When does a star of 2 + 3 relativistic bosons with masses 1 and 4 collapse?

In the 3D continuum, H = Σ √(pᵢ² + mᵢ²) − GΣ mᵢmⱼ/rᵢⱼ, with ħ = c = 1. The bosons are 2 of mass 1 (A) and 3 of mass 4 (B). Bound G*, the coupling beyond which H has no lower bound.

Final and intermediate bounds are rounded outwards (lower ones down, upper ones up), with each t rounded up. Gaps come from the printed bounds.

1. Sharing out the pairs. By Kato's inequality, √(p² + m²) ≥ |p| ≥ 2/(πr) about any point. Split each pair's attraction between its two ends, and call a particle's total its load. Then H ≥ 0 if G times every load is at most 2/π. In units of G, the strengths total 1 for AA, 48 for BB and 24 for AB.
Split evenly, each A carries (1 + 0.5·24)/2 = 6.5 and B carries (48 + 0.5·24)/3 = 20. So G* ≥ 2/(π·20) ≥ 0.03183.
If A takes all of AB, each A carries (1 + 24)/2 = 12.5 and B carries (48)/3 = 16. So G* ≥ 2/(π·16) ≥ 0.03978.

2. A collapsing state. √(p² + m²) ≤ |p| + m, and e^(−ar) has ⟨|p|⟩ = 8a/(3π). Clouds from e^(−ar) and e^(−br) have ⟨1/r₁₂⟩ = ab(a² + 3ab + b²)/(a + b)³, which is 5a/8 at a = b. Put A in e^(−λr) and B in e^(−4λr). The kinetic energy is at most the rest mass plus 112λ/(3π). The attraction is Gλ times 5·1/8 + 48·5·4/8 + 24·4·(1² + 3·4 + 4²)/5³ ≥ 142.89. If that wins, ⟨H⟩ → −∞ as λ grows, so G* ≤ 112/(3π·142.89) ≤ 0.08317.

Result: 0.03978 ≤ G* ≤ 0.08317. Relative to the upper bound, 0.08317, the gaps are 61.7% (even split) and 52.2% (tuned split).

Below collapse, use √(p² + m²) ≥ t|p| + m√(1 − t²) with t ≥ πG·load/2, so that t|p| cancels each load. From above, ⟨√(p² + m²)⟩ ≤ √(⟨p²⟩ + m²). At G = 0.02, t = 0.393, 0.503 puts the lowest energy above 2·√(1 − 0.393²) + 12·√(1 − 0.503²) ≥ 12.210. Step 2's state at λ = 0.21 puts it below 2·√(0.21² + 1²) + 3·√(0.84² + 4²) − 0.02·0.21·142.89 ≤ 13.706, against the rest mass 14.

Second case. The bosons are 2 of mass 1 (A) and 3 of mass 10 (B).

1. Sharing out the pairs. In units of G, the strengths total 1 for AA, 300 for BB and 60 for AB.
Split evenly, each A carries (1 + 0.5·60)/2 = 15.5 and B carries (300 + 0.5·60)/3 = 110. So G* ≥ 2/(π·110) ≥ 0.00578.
If A takes all of AB, each A carries (1 + 60)/2 = 30.5 and B carries (300)/3 = 100. So G* ≥ 2/(π·100) ≥ 0.00636.

2. A collapsing state. Put A in a state so wide that only its rest mass counts and B in e^(−λr). The kinetic energy is at most the rest mass plus 24λ/(3π). The attraction is Gλ times 300·5·1/8 = 187.5. If that wins, ⟨H⟩ → −∞ as λ grows, so G* ≤ 24/(3π·187.5) ≤ 0.01359.

Result: 0.00636 ≤ G* ≤ 0.01359. Relative to the upper bound, 0.01359, the gaps are 57.5% (even split) and 53.2% (tuned split).

At G = 0.004, t = 0.192, 0.629 puts the lowest energy above 2·√(1 − 0.192²) + 30·√(1 − 0.629²) ≥ 25.284. Step 2's state at λ = 2.6 puts it below 2 + 3·√(2.6² + 10²) − 0.004·2.6·187.5 ≤ 31.048, against the rest mass 32.

Third case. The bosons are 2 of mass 2 (A) and 3 of mass 3 (B).

1. Sharing out the pairs. In units of G, the strengths total 4 for AA, 27 for BB and 36 for AB.
Split evenly, each A carries (4 + 0.5·36)/2 = 11 and B carries (27 + 0.5·36)/3 = 15. So G* ≥ 2/(π·15) ≥ 0.04244.
If A takes 0.63 of AB, each A carries (4 + 0.63·36)/2 = 13.34 and B carries (27 + 0.37·36)/3 = 13.44. So G* ≥ 2/(π·13.44) ≥ 0.04736.

2. A collapsing state. Put A in e^(−4λr) and B in e^(−5λr). The kinetic energy is at most the rest mass plus 184λ/(3π). The attraction is Gλ times 4·5·4/8 + 27·5·5/8 + 36·4·5·(4² + 3·4·5 + 5²)/9³ ≥ 194.12. If that wins, ⟨H⟩ → −∞ as λ grows, so G* ≤ 184/(3π·194.12) ≤ 0.10058.

Result: 0.04736 ≤ G* ≤ 0.10058. Relative to the upper bound, 0.10058, the gaps are 57.8% (even split) and 52.9% (tuned split).

At G = 0.03, t = 0.629, 0.634 puts the lowest energy above 4·√(1 − 0.629²) + 9·√(1 − 0.634²) ≥ 10.069. Step 2's state at λ = 0.15 puts it below 2·√(0.6² + 2²) + 3·√(0.75² + 3²) − 0.03·0.15·194.12 ≤ 12.580, against the rest mass 13.